Choosing N-representability conditions beyond P, Q and G: 8 electrons in 6 orbitals of the molecule CC(=O)C(=O)Cl

The molecule C₃H₃ClO₂ (SMILES CC(=O)C(=O)Cl, with its heavy atoms numbered from the left). Bond lengths in Å: C2–O3 1.20; C2–C4 1.54. We keep 8 electrons in 6 localized RHF/6-31G orbitals, and freeze the other 46. Filled in the mean field: 1 = σ(C2–C4), 2 = sp(O3), 3 = π(C2–O3), 4 = p(O3). Empty: 5 = π*(C2–O3), 6 = σ*(C2–C4).

H = Σ h_pq E_pq + ½ Σ (pq|rs)(E_pq E_rs − δ_qr E_ps), where E_pq = a_p†a_q + b_p†b_q, and a and b annihilate up and down electrons. Our bounds are for this finite model, defined by these rounded integrals, with h_pq = h_qp, (pq|rs) = (qp|rs) = (rs|pq) and all others zero. Repulsion integrals under 3 were replaced by their mean field. All energies are in millihartree.
h11 = −3419, h22 = −4697, h33 = −4036, h44 = −4358, h55 = −3457, h66 = −2556, h12 = 22, h13 = −1, h14 = 148, h16 = −304, h24 = 19, h26 = −22, h34 = −1, h35 = 592, h46 = −246, h56 = 1
(11|11) = 706, (11|22) = 262, (11|33) = 355, (11|44) = 303, (11|55) = 426, (11|66) = 632, (22|22) = 884, (22|33) = 575, (22|44) = 717, (22|55) = 496, (22|66) = 296, (33|33) = 564, (33|44) = 570, (33|55) = 530, (33|66) = 379, (44|44) = 754, (44|55) = 499, (44|66) = 336, (55|55) = 565, (55|66) = 451, (66|66) = 618
(13|13) = 13, (14|14) = 5, (15|15) = 24, (16|16) = 151, (23|23) = 66, (24|24) = 106, (25|25) = 54, (26|26) = 9, (34|34) = 25, (35|35) = 165, (36|36) = 10, (45|45) = 15, (46|46) = 27, (56|56) = 25
(11|12) = −9, (11|14) = 8, (11|16) = −16, (11|24) = −9, (11|26) = −12, (11|35) = 92, (11|46) = −50, (22|12) = 7, (22|14) = −9, (22|16) = 43, (22|26) = 16, (22|35) = −209, (22|46) = 93, (33|14) = −17, (33|16) = 71, (33|26) = 4, (33|35) = −87, (33|46) = 39, (44|14) = −16, (44|16) = 50, (44|26) = 9, (44|35) = −164, (44|46) = 85, (55|12) = −4, (55|14) = −17, (55|16) = 100, (55|46) = 15, (66|12) = −7, (66|16) = 12, (66|24) = −5, (66|26) = −8, (66|35) = 84, (66|46) = −42
(12|16) = −4, (12|24) = 3, (12|35) = −5, (13|15) = 17, (13|25) = −4, (13|36) = 9, (13|56) = 16, (14|16) = −23, (15|25) = −7, (15|36) = 14, (15|56) = 23, (16|35) = 33, (16|46) = 7, (23|25) = −57, (24|26) = 26, (25|36) = −3, (25|56) = −5, (26|35) = −7, (26|46) = 3, (34|45) = −18, (34|56) = −7, (35|46) = −50, (36|45) = −5, (36|56) = 13

How cheaply can we bound the energy E of the lowest singlet to within 0.15? The variational 2-RDM (two-electron reduced density matrix) lower bound, or bootstrap, is a semidefinite program. Its unknowns are the one- and two-body moments (expectation values), and it minimizes ⟨H⟩ under conditions that the true state meets. The moments that it finds, the minimizer, need not be those of any state. They can be taken real, and averaged over spin rotations. We start with the sum rules ⟨N⟩ = 8, ⟨E_pq N⟩ = 8⟨E_pq⟩ and ⟨S²⟩ = 0, and with ⟨O†O⟩ ≥ 0 for every O that removes two electrons (the P condition), adds two (Q) or moves one (G). At each step we try further conditions, going on to larger ones, up to a limit, if none gains much. We shortlist them by their results, and from that list keep the cheapest that meets the target, or else the cheapest that gains at least three quarters as much as the best.

For orbital 1, say, α1 = a1†a1, β1 = b1†b1, α1′ = 1 − α1, n1 = E11, m1 = 2 − n1, S1 is its spin, and z1 and s1 project on zero and single occupation. A configuration lists the number of electrons in each orbital. The upper bound comes from a trial state, here the lowest singlet eigenvector, at −19465.295. Its main configurations, with their weights rounded down, are 222200 95.5%, 220220 3.1%, 022202 0.56%, 221111 0.33%, 221210 0.13%, 121211 0.12%. Numbers are computed in floating point unless they are called proved. Proved bounds are rounded outwards. Unproved energies and gains can be off by 1 in their last digit, as we round them so that they add up. Working uses the printed numbers, an expectation value given without working uses the unrounded moments, and a 0 may be a small number rounded.

Step 1. P, Q and G give −19467.007, which leaves a gap of 1.712. We show a few of the moments, rounded, in units of 10⁻⁴. We mostly pick ones that differ a lot from the trial state's, or that a test below depends on.
moment | meaning | trial state | minimizer
z1 | σ(C2–C4) empty | 60 | 69
m1n5 | holes in σ(C2–C4) times electrons in π*(C2–O3) | 27 | 109
n5n6 | electrons in π*(C2–O3) times electrons in σ*(C2–C4) | 61 | 142
S1·S3 | spin correlation of σ(C2–C4) and π(C2–O3) | −9 | −12
S1·S5 | spin correlation of σ(C2–C4) and π*(C2–O3) | 1 | 7
E61² | a pair from σ(C2–C4) to σ*(C2–C4) | −1527 | −1598
E51E63 | electrons from σ(C2–C4) to π*(C2–O3) and from π(C2–O3) to σ*(C2–C4) | −249 | −495
Against the trial state, the minimizer changes the terms of H that move no electrons by +2.12. Among the others, it saves most on moving a pair from σ(C2–C4) to σ*(C2–C4) (−1.08), then two electrons from σ(C2–C4) and π(C2–O3) to π*(C2–O3) and σ*(C2–C4) (−1.08), then a pair from π(C2–O3) to π*(C2–O3) (−0.88).
With K = n5 + n6 electrons excited, ⟨K(K − 1)⟩/⟨K⟩ would be 1 for double excitations alone. It is 1.01 in the trial state and 1.20 in the minimizer, whose excitations come in larger bunches.

Erdahl's T1 condition is ⟨O†O + OO†⟩ ≥ 0 for any sum O of products of three annihilators. The three-body terms cancel. T2 is like T1, but for products of a creator followed by two annihilators. The negative eigenvalues of the whole T1 matrix, over spin orbitals, add up to −212 in those units, with most weight on products of the orbitals 156 (23%), 136 (12%), 166 (8%) and 335 (8%). Those of T2 add up to −1548, led by 3†16 (7%), 5†16 (6%), 5†35 (5%) and 1†15 (4%).

To find the numbered tests, we scan thousands of simple inequalities at the minimizer, and pick a few that it breaks, favouring short ones with a large estimated gain.

(1) X = α1′ + α3′ − β1′ takes integer values, so X(X − 1) ≥ 0.
⟨½X(X − 1)⟩ = ⟨β1′ − α1′β1′ + α1′α3′ − β1′α3′⟩ = 74 − 69 + 15 − 23 = −3, which is impossible. The trial state gives 1.6.

(2) W = S1·S3 − S1·S5 vanishes unless σ(C2–C4) has an unpaired electron. If only orbital 3 has one too, W ≥ −¾, and if only 5 has, W ≥ −¼. If both have, W is 0 in the quartet and ±½√3 in the doublets. So, rounding down, W ≥ −⅞ s1.
⟨⅞ s1 + S1·S3 − S1·S5⟩ = ⅞(9) + (−12) − 7 ≈ −11.1, which is impossible. The trial state gives 2.8.

Braces limit O to some orbitals. Three sets in braces give the orbitals for each of O's three factors. We can ask that a few orbitals have a positive reduced density matrix, with only the electron numbers and spins that the other orbitals can complete. Its higher moments are new unknowns, shared with any other condition on those orbitals.
A condition's cost is its number of Lagrange multipliers: one for an equation or inequality, and r(r + 1)/2 for each spin block with r rows, which makes 2034 for P, Q and G. Its least eigenvalue is that of its matrix at the current minimizer, in the moments' units, with a row for each distinct product of operators. Its gain is the rise in the bound when we add it and solve again. A density matrix has a row for each allowed state. Higher moments are chosen to make the least eigenvalue as large as possible, even where kept conditions share them.
To search for good orbitals for a type of condition, we estimate the gains of many choices, solve with up to three of the most promising, and list the best. Other candidates may just take the orbitals of a numbered test. In all we solve with 12 conditions, and list 7.
condition | cost | least eigenvalue | gain
(1) for every choice of orbitals | 30 | – | 0.037
density matrix of {1,3,5} | 91 | −0.82 | 0.083
T2 on {1,3,5}†{1}{5,6} | 99 | −8.4 | 0.219
(2) for every choice of orbitals | 120 | – | 0.062
T1 on {1,3}{1,5,6}{1,5,6} | 130 | −7.5 | 0.149
density matrices of {1,3,4}, {1,3,6} and {1,4,6} | 273 | −1.3 | 0.830
T2 on {1,4,6} | 423 | −5.8 | 0.201
We keep the density matrices of {1,3,4}, {1,3,6} and {1,4,6}, and the gap falls to 0.882.

Step 2.
moment | meaning | trial state | minimizer
z1 | σ(C2–C4) empty | 60 | 65
m1n5 | holes in σ(C2–C4) times electrons in π*(C2–O3) | 27 | 61
n5n6 | electrons in π*(C2–O3) times electrons in σ*(C2–C4) | 61 | 90
E53² | a pair from π(C2–O3) to π*(C2–O3) | −3467 | −3502
E51E56 | electrons from σ(C2–C4) to π*(C2–O3) and from σ*(C2–C4) to π*(C2–O3) | 0 | −18

The negative eigenvalues of T1 add up to −116, led by 156 (21%), 136 (18%), 355 (11%) and 356 (10%). Those of T2 add up to −732, led by 5†16 (9%), 6†56 (7%), 5†35 (6%) and 1†15 (6%).

(3) This tests the amplitude for moving two electrons from σ(C2–C4) and π*(C2–O3) to π(C2–O3) and σ*(C2–C4) with the T2 operators u = b1†a1b5, v = a5†a1a6 and w = b1†a3b6, writing (u,v) for ⟨u†v + vu†⟩.
(u,u) = ⟨α1β1′β5 + α1′β1β5′⟩ = ⟨α1′ − α1′β1′ − α1′β5 + β1′β5⟩ = 71 − 65 − 16 + 14 = 4
(v,v) = ⟨α1α5′α6 + α1′α5α6′⟩ = ⟨α6 + α1′α5 − α1′α6 − α5α6⟩ = 92 + 14 − 68 − 20 = 18
(w,w) = ⟨β1′α3β6 + β1α3′β6′⟩ = ⟨α3′ − β1′α3′ + β1′β6 − α3′β6⟩ = 352 − 13 + 68 − 20 = 387
(u,v) = ⟨a5†b5†b1a6⟩ = −9
(u,w) = ⟨a3†b6†b5a1⟩ = −50
(v,w) = 0
For O = 9u + 3v + w, (O,O) = 81(4) + 9(18) + 387 + 54(−9) + 18(−50) + 6(0) = −513, which is impossible. The trial state gives 370. Mixing in 513/883 ≈ 58% of the trial state would repair it, so alone it can close at most that much of the gap.

T2′ extends T2 by letting each of its two squares add its own single annihilators, on any of the same orbitals, to O. The Brillouin conditions are ⟨[H, E_pq]⟩ = 0, which holds in any eigenstate.
We solve with 14 conditions, and list 7.
condition | cost | least eigenvalue | gain
(3) alone | 1 | – | 0.053
(3) with any coefficients | 6 | −5.9 | 0.080
Brillouin conditions | 15 | – | 0.010
T2′ on {1,2} | 81 | 0.08 | 0.000
density matrix of {1,5,6} | 91 | −0.75 | 0.112
T1 on {1,6}{3,5}{1,4,6} | 157 | −10 | 0.286
T2 on {1,4,5} | 423 | −2.1 | 0.013
We keep T1 on {1,6}{3,5}{1,4,6}, and the gap falls to 0.596.

Step 3. The unit is now 10⁻⁵.
moment | meaning | trial state | minimizer
m2n6 | holes in sp(O3) times electrons in σ*(C2–C4) | 9 | 111
m3n5 | holes in π(C2–O3) times electrons in π*(C2–O3) | 13245 | 13385
n5n6 | electrons in π*(C2–O3) times electrons in σ*(C2–C4) | 608 | 799
E23E65 | electrons from π(C2–O3) to sp(O3) and from π*(C2–O3) to σ*(C2–C4) | 60 | 103
E53E64 | electrons from π(C2–O3) to π*(C2–O3) and from p(O3) to σ*(C2–C4) | 11081 | 11492

The negative eigenvalues of T1 add up to −485, led by 355 (20%), 136 (16%), 146 (11%) and 455 (10%). Those of T2 add up to −3576, led by 5†16 (11%), 6†56 (6%), 1†15 (5%) and 3†35 (5%).

(4) This tests the amplitude for moving a pair from sp(O3) to π(C2–O3) with the T2 operators u = b2†a2a6, v = b2†a3a5, w = b4†a2a6 and x = b3†a2a5.
(u,u) = ⟨α2β2′α6 + α2′β2α6′⟩ = ⟨α2′ − α2′β2′ − α2′α6 + β2′α6⟩ = 81 − 74 − 28 + 27 = 6
(v,v) = ⟨β2′α3α5 + β2α3′α5′⟩ = ⟨α3′ − β2′α3′ + β2′α5 − α3′α5⟩ = 3482 − 6 + 77 − 3469 = 84
(w,w) = ⟨α2β4′α6 + α2′β4α6′⟩ = ⟨α2′ − α2′β4′ − α2′α6 + β4′α6⟩ = 81 − 2 − 28 + 46 = 97
(x,x) = ⟨α2β3′α5 + α2′β3α5′⟩ = ⟨α2′ − α2′β3′ − α2′α5 + β3′α5⟩ = 81 − 6 − 76 + 3224 = 3223
(u,v) = ⟨a2†a6†a5a3⟩ = 23
(u,w) = ⟨b4†b2α2′ − b4†b2α6⟩ = −1 − (−14) = 13
(u,x) = ⟨−a6†b3†b2a5⟩ = −63
(v,w) = 0
(v,x) = ⟨−a3†b3†b2a2⟩ = −473
(w,x) = ⟨−a6†b3†b4a5⟩ = −58
For O = 13u − 9v − 2w − x, (O,O) = 169(6) + 81(84) + 4(97) + 3223 − 234(23) − 52(13) − 26(−63) + 36(0) + 18(−473) + 4(−58) = −1737, which is impossible. The trial state gives 1024.

Doublet or quartet limits O to that spin.
We solve with 26 conditions, and list 12. From a long list like this one we also drop some at random, but never the best of all.
condition | cost | least eigenvalue | gain
(4) with any coefficients | 10 | −6.7 | 0.013
T2′ on {1,2} | 81 | 2.7 | 0.000
density matrix of {1,5,6} | 91 | −2.5 | 0.042
T2 on {1,4,5}†{3}{4,5} | 99 | −1.0 | 0.001
density matrices of {1,2,3}, {1,2,4}, {1,2,5} and {1,2,6} | 364 | −2.3 | 0.032
T2 on {2,3,4}†{2,3}{5,6} | 378 | −6.9 | 0.013
T1 on {3,5}{1,3,4}{4,5,6} | 396 | −41 | 0.029
T1 on {1,3,4,5,6} | 875 | −54 | 0.087
T2 on {1,3,5}†{1,4,6}{1,5,6} | 1074 | −43 | 0.102
quartet T2 on {1,2,3,4,5}†{1,3,5,6}{2,3,5,6} | 1275 | −42 | 0.155
T2 on {1,3,4,5}†{1,5}{3,4,5,6} | 2236 | −45 | 0.094
all of T1 | 2695 | −89 | 0.214
We keep all of T1, and the gap falls to 0.382.

Step 4. The unit is now 10⁻⁴.
moment | meaning | trial state | minimizer
m1n5 | holes in σ(C2–C4) times electrons in π*(C2–O3) | 27 | 45
m2n6 | holes in sp(O3) times electrons in σ*(C2–C4) | 1 | 13
n5n6 | electrons in π*(C2–O3) times electrons in σ*(C2–C4) | 61 | 78
E53² | a pair from π(C2–O3) to π*(C2–O3) | −3467 | −3486
E53E64 | electrons from π(C2–O3) to π*(C2–O3) and from p(O3) to σ*(C2–C4) | 1108 | 1132
Against the trial state, the minimizer changes the terms of H that move no electrons by +0.75. Among the others, it saves most on moving a pair from π(C2–O3) to π*(C2–O3) (−0.32), then two electrons from π(C2–O3) and p(O3) to π*(C2–O3) and σ*(C2–C4) (−0.25), then a pair from p(O3) to σ*(C2–C4) (−0.20).

The negative eigenvalues of T2 add up to −196, led by 3†35 (6%), 2†35 (6%), 1†26 (5%) and 5†35 (5%).

We solve with 6 conditions, and list 4.
condition | cost | least eigenvalue | gain
Brillouin conditions | 15 | – | 0.001
density matrices of {1,3,5,6} and {3,4,5,6} | 1014 | −0.23 | 0.304
quartet T2 on {1,2,3,4,5}†{1,3,5,6}{2,3,5,6} | 1275 | −1.3 | 0.056
T2 on {3,4,5,6} | 2380 | −2.7 | 0.074
We keep the density matrices of {1,3,5,6} and {3,4,5,6}, and the gap falls to 0.078.

These four additions cost 4139, and meet the target. Leaving out each addition in turn would lose 0.005, 0.000, 0.043 and 0.304. So all of T1, the costliest that the target can spare, could now be dropped, which would save 2695 and leave a gap of 0.121. For comparison, P, Q and G would leave 0.400 with all of T1 at a cost of 2695, or 0.013 with all of T2′ at a cost of 30201.

For the conditions that we kept, the Lagrange multipliers write H as a constant plus terms with nonnegative expectation values (a sum-of-squares certificate, too long to print). Rounding them and the trial state, checking in exact arithmetic and rounding the result outwards proves −19465.373 ≤ E ≤ −19465.294.
Evaluating the certificate in the trial state shows where the remaining gap is, rounded so as to add up: 0.017 in Q, 0.028 in G, 0.003 in the density matrices of {1,3,4}, {1,3,6} and {1,4,6}, 0.015 in all of T1 and 0.015 in the density matrices of {1,3,5,6} and {3,4,5,6}. The other conditions have under 0.001 each.